How densely can fermions fill a Landau level with some angular momenta forbidden?

Fermions with three flavours occupy one Landau level of the infinite plane, with magnetic length 1, and m is a pair's relative angular momentum. We bound the greatest filling ν, in particles per flux quantum, at which (a) no pair has m = 1 or 2; (b) no pair has m = 1, 2 or 3; (c) no pair has m = 1, 2, 3 or 4.

Ceilings on ν are rounded up, and ratios come from the printed numbers.

The guiding centres Rⱼ have a structure factor s = ⟨|Σⱼ exp(ik·Rⱼ)|²⟩/N ≥ 0, averaged over angles and without the mean density's peak. Write x = k² and [f] = ∫s f exp(−x/2) dx. A particle has on average aₘ = 2ν − 2(−1)ᵐ + [Lₘ] ≥ 0 partners of relative angular momentum m, with Laguerre's Lₘ(x). Swapping a pair's flavours gives −(−1)ᵐ, so the SU(3) generators' structure factor, also nonnegative, has moments [Lₘ]′ = 16/3 − (4/3)aₘ for even m and −16/3 + (2/3)aₘ for odd m. A nonnegative function has a nonnegative moment, and adding amplitudes until only ν is left caps ν. Interval arithmetic proves each inequality for all x ≥ 0.

(a) a₁ = a₂ = 0. Laughlin's Π(zᵢ − zⱼ)³, in one flavour, reaches ν = 1/3.
W = (43/75)L₀ + (17/75)L₁ + (31/150)L₂ = 151/150 − 0.64x + (31/150)x²/2 ≥ 0
Y = 0.43L₀ + 0.14L₁ + 0.05L₂ = 0.62 − 0.24x + 0.05x²/2 ≥ 0

x | 0.5 | 1 | 2 | 3.1 | 5.2 | 7 | 10 | 15
W | 0.713 | 0.470 | 0.140 | 0.016 | 0.473 | 1.590 | 4.940 | 14.66
Y | 0.506 | 0.405 | 0.240 | 0.116 | 0.048 | 0.165 | 0.720 | 2.645

So 0 ≤ [W] + [Y]′ = 2.92 − (151/75)ν, and ν ≤ 1.4504.

(b) a₁ = a₂ = a₃ = 0. Halperin's state, with powers 5 (like) and 4 (unlike), reaches ν = 3/13.
W = (34/75)L₀ + 0.23L₁ + (14/75)L₂ + (29/300)L₃ + 0.04L₄ = 151/150 − (79/75)x + (43/60)x²/2 − (77/300)x³/6 + 0.04x⁴/24 ≥ 0
Y = 0.34L₀ + 0.18L₁ + 0.11L₂ + 0.05L₃ + 0.03L₄ = 0.71 − 0.67x + 0.44x²/2 − 0.17x³/6 + 0.03x⁴/24 ≥ 0

x | 0.5 | 1 | 2.3 | 2.8 | 4 | 8.7 | 10.7 | 15
W | 0.564 | 0.271 | 0.006 | 0.030 | 0.216 | 0.344 | 0.204 | 5.832
Y | 0.427 | 0.233 | 0.023 | 0.014 | 0.057 | 0.036 | 0.404 | 7.816

So 0 ≤ [W] + [Y]′ = 2.04 − (151/75)ν, and ν ≤ 1.0133.

(c) a₁ = a₂ = a₃ = a₄ = 0. Laughlin's Π(zᵢ − zⱼ)⁵, in one flavour, reaches ν = 1/5.
W = (311/750)L₀ + (643/3000)L₁ + (569/3000)L₂ + 0.107L₃ + (23/300)L₄ = 3007/3000 − (458/375)x + (364/375)x²/2 − (1241/3000)x³/6 + (23/300)x⁴/24 ≥ 0
Y = 0.311L₀ + 0.154L₁ + 0.077L₂ + 0.03L₃ + 0.011L₄ = 0.583 − 0.442x + 0.233x²/2 − 0.074x³/6 + 0.011x⁴/24 ≥ 0

x | 0.5 | 1 | 2 | 3.6 | 8.8 | 10.4 | 15
W | 0.505 | 0.201 | 0.001 | 0.215 | 0.012 | 0.611 | 20.91
Y | 0.390 | 0.246 | 0.074 | 0.003 | 0.059 | 0.075 | 1.744

So 0 ≤ [W] + [Y]′ = 1.866 − (3007/1500)ν, and ν ≤ 0.9309.

Optimized ceilings on ν follow, first from the pair constraints up to a given m, and last with one group of them left out.

Constraints | (a) | (b) | (c) | Time
m ≤ 2 | 1.4022 | – | – | 0.03 s
m ≤ 3 | 1.4022 | 1.4022 | – | 0.03 s
m ≤ 4 | – | – | 0.9215 | 0.04 s
m ≤ 5 | 1.3666 | 0.9826 | 0.9215 | 0.05 s
m ≤ 7 | 1.3620 | 0.9420 | 0.9068 | 0.06 s
m ≤ 11 | 1.3580 | 0.9158 | 0.9016 | 0.09 s
m ≤ 15 | 1.3570 | 0.9121 | 0.8974 | 0.1 s
m ≤ 19 | 1.3564 | 0.9117 | 0.8924 | 0.1 s
m ≤ 18 without aₘ ≥ 0 | 1.3589 | 0.9270 | 0.9027 | –

So the greatest filling lies (a) between 1/3 and 1.3564, a ratio of 4.07; (b) between 3/13 and 0.9117, a ratio of 3.95; (c) between 1/5 and 0.8924, a ratio of 4.46. With pair constraints alone, the relaxations' optima begin with these uncertified amplitudes, where 0 means under 0.0005:

m | 0 | 1 | 2 | 3 | 4 | 5 | 6 | 7 | 8 | 9
(a) aₘ | 2.90 | 0 | 0 | 7.37 | 4.04 | 5.59 | 1.54 | 0 | 1.05 | 0
(b) aₘ | 2.47 | 0 | 0 | 0 | 1.58 | 8.42 | 2.32 | 3.05 | 0 | 1.47
(c) aₘ | 2.62 | 0 | 0 | 0 | 0 | 7.81 | 3.77 | 3.65 | 0.90 | 0.13